Temple's inequality by Wick ordering in two dimensions

(a) A particle in two dimensions has H = −∇² + V with V = x⁴/10 + y⁴ − x²y/5 + xy² + x² + y² (ħ²/2m = 1). E₀ is its lowest energy. Enclose E₀ from the mean and variance of H in a Gaussian.
(b) As in (a), with V = x⁴ + y⁴ − x²y/5 + xy² + x² + y².
(c) As in (a), with V = 2x⁴ + y⁴ − x²y/5 + xy² + x² + y².

Bounds are rounded outwards (lower ones down, upper ones up), and energy variances are rounded up. Gaps and percentages come from the rounded numbers as printed.

(a) The ground state is unchanged by every reversal of coordinates that keeps V; let E₁ be the next such level. With V₀ = x² + y²,
  V − V₀ = (1/10)(x² − 5y²/4 + y/4 − 5/4)² + (27/32)(y² + 8x/27 + y/27 − 13/27)² + (1/4)(xy − x/2 + y)² + (49/432)(x + 50y/49 + 52/49)² + (61/490)(y − 75/122)² − 257/488
V₀'s first such excited state is the one that grows as x times its Gaussian, at 1 + 1 + 2 = 4, so E₁ ≥ 4 − 257/488 > 17/5 = ρ. If E₁ ≥ ρ, then (H − E₀)(H − ρ) ≥ 0, so a state of mean energy η < ρ and variance σ² gives Temple's bounds η − σ²/(ρ − η) ≤ E₀ ≤ η.

If a Gaussian φ² gives x the variance α, the Wick powers :x²: = x² − α, :x³: = x³ − 3αx and :x⁴: = x⁴ − 6αx² + 3α² are orthogonal, with ⟨(:xⁿ:)²⟩ = n!αⁿ. Mixed powers are their products. In them, the constant term of Hφ/φ is η and the rest gives σ².

Take φ = e^(−x²/2 − y²), with variances (1/2, 1/4). Then
  Hφ/φ = x⁴/10 + y⁴ − x²y/5 + xy² − 3y² + 3
    = (1/10):x⁴: + :y⁴: − (1/5):x²y: + :xy²: + (3/10):x²: − (3/2):y²: + (1/4):x: − (1/10):y: + 201/80
  σ² = (1/10)²(3/2) + (3/32) + (1/5)²(1/8) + (1/16) + (3/10)²(1/2) + (3/2)²(1/8) + (1/4)²(1/2) + (1/10)²(1/4) ≤ 0.537
with 52% of that from :y²:. So η = 201/80 and E₀ ≥ 201/80 − 0.537/(17/5 − 201/80) = 54171/28400 > 1.90.

Take φ = e^(−3x²/5 − 9y²/10), with variances (5/12, 5/18). Then
  Hφ/φ = x⁴/10 + y⁴ − x²y/5 + xy² − 11x²/25 − 56y²/25 + 3
    = (1/10):x⁴: + :y⁴: − (1/5):x²y: + :xy²: − (19/100):x²: − (43/75):y²: + (5/18):x: − (1/12):y: + 2141/864
  σ² = (1/10)²(625/864) + (625/4374) + (1/5)²(125/1296) + (125/1944) + (19/100)²(25/72) + (43/75)²(25/162) + (5/18)²(5/12) + (1/12)²(5/18) ≤ 0.316
with 45% of that from :y⁴:. So η = 2141/864 and E₀ ≥ 2141/864 − 0.316/(17/5 − 2141/864) > 2.13.

So 2.13 ≤ E₀ ≤ 2.48, a gap of 14% of the zero-point energy. Numerically (uncertified) E₀ ≈ 2.429. On the same scale the lower bounds 1.90 and 2.13 miss it by 22% and 12%, and the upper bounds 2.52 and 2.48 by 3.7% and 2.1%.

(b) With V₀ = 25x²/16 + 25y²/16,
  V − V₀ = (x² − y²/3 + y/15 − 43/96)² + (8/9)(y² + 3x/16 + y/40 − 43/64)² + (2/3)(xy − x/4 + y/2)² + (25/96)(x + 38y/125 + 43/100)² + (86/625)(y + 5/64)² − 1333/2048
V₀'s first such excited state is the one that grows as x times its Gaussian, at 5/4 + 5/4 + 5/2 = 5, so E₁ ≥ 5 − 1333/2048 > 43/10 = ρ.

Take φ = e^(−x² − y²), with variances (1/4, 1/4). Then
  Hφ/φ = x⁴ + y⁴ − x²y/5 + xy² − 3x² − 3y² + 4
    = :x⁴: + :y⁴: − (1/5):x²y: + :xy²: − (3/2):x²: − (3/2):y²: + (1/4):x: − (1/20):y: + 23/8
  σ² = (3/32) + (3/32) + (1/5)²(1/32) + (1/32) + (3/2)²(1/8) + (3/2)²(1/8) + (1/4)²(1/4) + (1/20)²(1/4) ≤ 0.799
with 35% of that from :x²:. So η = 23/8 and E₀ ≥ 23/8 − 0.799/(43/10 − 23/8) = 26383/11400 > 2.314.

Take φ = e^(−5x²/6 − 5y²/6), with variances (3/10, 3/10). Then
  Hφ/φ = x⁴ + y⁴ − x²y/5 + xy² − 16x²/9 − 16y²/9 + 10/3
    = :x⁴: + :y⁴: − (1/5):x²y: + :xy²: + (1/45):x²: + (1/45):y²: + (3/10):x: − (3/50):y: + 421/150
  σ² = (243/1250) + (243/1250) + (1/5)²(27/500) + (27/500) + (1/45)²(9/50) + (1/45)²(9/50) + (3/10)²(3/10) + (3/50)²(3/10) ≤ 0.474
with 41% of that from :x⁴:. So η = 421/150 and E₀ ≥ 421/150 − 0.474/(43/10 − 421/150) = 83639/33600 > 2.489.

So 2.489 ≤ E₀ ≤ 2.807, a gap of 11% of the zero-point energy. Numerically (uncertified) E₀ ≈ 2.7703. On the same scale the lower bounds 2.314 and 2.489 miss it by 16% and 10%, and the upper bounds 2.875 and 2.807 by 3.8% and 1.3%.

(c) With V₀ = 9x²/4 + 9y²/4,
  V − V₀ = 2(x² − y²/8 − y/20 − 3/8)² + (31/32)(y² + 8x/31 − 2y/155 − 27/31)² + (1/2)(xy + y/2)² + (23/124)(x + 2y/115 + 27/23)² + (551/4600)(y − 240/551)² − 2853/2204
V₀'s first such excited state is the one that grows as x times its Gaussian, at 3/2 + 3/2 + 3 = 6, so E₁ ≥ 6 − 2853/2204 > 47/10 = ρ.

Take φ = e^(−x² − y²), with variances (1/4, 1/4). Then
  Hφ/φ = 2x⁴ + y⁴ − x²y/5 + xy² − 3x² − 3y² + 4
    = 2:x⁴: + :y⁴: − (1/5):x²y: + :xy²: − (3/2):y²: + (1/4):x: − (1/20):y: + 49/16
  σ² = 2²(3/32) + (3/32) + (1/5)²(1/32) + (1/32) + (3/2)²(1/8) + (1/4)²(1/4) + (1/20)²(1/4) ≤ 0.799
with 47% of that from :x⁴:. So η = 49/16 and E₀ ≥ 49/16 − 0.799/(47/10 − 49/16) > 2.574.

Take φ = e^(−x² − 7y²/8), with variances (1/4, 2/7). Then
  Hφ/φ = 2x⁴ + y⁴ − x²y/5 + xy² − 3x² − 33y²/16 + 15/4
    = 2:x⁴: + :y⁴: − (1/5):x²y: + :xy²: − (39/112):y²: + (2/7):x: − (1/20):y: + 297/98
  σ² = 2²(3/32) + (384/2401) + (1/5)²(1/28) + (2/49) + (39/112)²(8/49) + (2/7)²(1/4) + (1/20)²(2/7) ≤ 0.619
with 61% of that from :x⁴:. So η = 297/98 and E₀ ≥ 297/98 − 0.619/(47/10 − 297/98) > 2.659.

So 2.659 ≤ E₀ ≤ 3.031, a gap of 12% of the zero-point energy. Numerically (uncertified) E₀ ≈ 2.9894. On the same scale the lower bounds 2.574 and 2.659 miss it by 14% and 11%, and the upper bounds 3.063 and 3.031 by 2.5% and 1.4%.